Bazley's bounds for two particles on a sphere around a magnetic monopole, with Rydberg-dressed repulsion

Two charged particles on a sphere that is pierced evenly by two flux quanta have H = ½(π₁² + π₂²) + V, with V = 10/(1 + r⁶) along the chord r, for unit radius. The π are kinetic momenta, every Landau level is kept, and there is no Zeeman term. E is the lowest level with total angular momentum 0, whose states are spatially symmetric.

Bounds are rounded outwards (lower ones down, upper ones up). Gaps come from the printed numbers.

Write the state as f(r) times the free state in the lowest Landau level. On f, H = 1 + K + V, and means ⟨…⟩ have the weight r⁵ on [0, 2]. Here Krᵏ = ¼k(k + 6) rᵏ − k(k + 4) rᵏ⁻², so Kr² = −12 + 4r². ⟨Krᵏ⟩ = 0 gives ⟨r²⟩ = 3, ⟨r⁴⟩ = 48/5, ⟨r⁶⟩ = 32, ⟨r⁸⟩ = 768/7 and ⟨r¹⁰⟩ = 384.

K has eigenfunctions f₀ = 1 and f₁ = 1 − (1/3)r², at 0 and 4, and ⟨f₁²⟩ = ⟨1 − (2/3)r² + (1/9)r⁴⟩ = 1 − 2 + 16/15 = 1/15. If P projects on the first n, Schwarz's inequality gives Bazley's V ≥ P(PV⁻¹P)⁻¹P. K plus this smaller operator is an n × n matrix with all other levels untouched, so its levels are lower bounds. V⁻¹ = (1 + r⁶)/10 needs
⟨f₀|1 + r⁶|f₀⟩ = ⟨1 + r⁶⟩ = 1 + 32 = 33
⟨f₀|1 + r⁶|f₁⟩ = ⟨1 − (1/3)r² + r⁶ − (1/3)r⁸⟩ = 1 − 1 + 32 − 256/7 = −32/7
⟨f₁|1 + r⁶|f₁⟩ = ⟨1 − (2/3)r² + (1/9)r⁴ + r⁶ − (2/3)r⁸ + (1/9)r¹⁰⟩ = 167/105.
Normalized, V⁻¹ ≈ [[3.300, −1.771], [−1.771, 2.386]], which is inverted before rounding.
n = 1 gives the level 10/33 ≈ 0.303 < 4, so E − 1 ≥ 0.303.
For n = 2, inverting and adding K gives [[0.5035, 0.3737], [0.3737, 4.6965]], with lowest eigenvalue 2.6 − √(2.0965² + 0.3737²) ≈ 0.470 < 10, so E − 1 ≥ 0.470.

Rayleigh–Ritz in the same functions gives upper bounds. Here are the bounds on E − 1, with gaps relative to V's shift of this level, about 0.523.
n | lower | upper | gap
1 | 0.303 | 0.653 | 67%
2 | 0.470 | 0.531 | 12%
4 | 0.52187 | 0.52265 | 0.15%
8 | 0.522527 | 0.522538 | 0.0021%
16 | 0.5225373173 | 0.5225373201 | 5.4×10⁻⁷%
Altogether 1.5225373173 ≤ E ≤ 1.5225373201.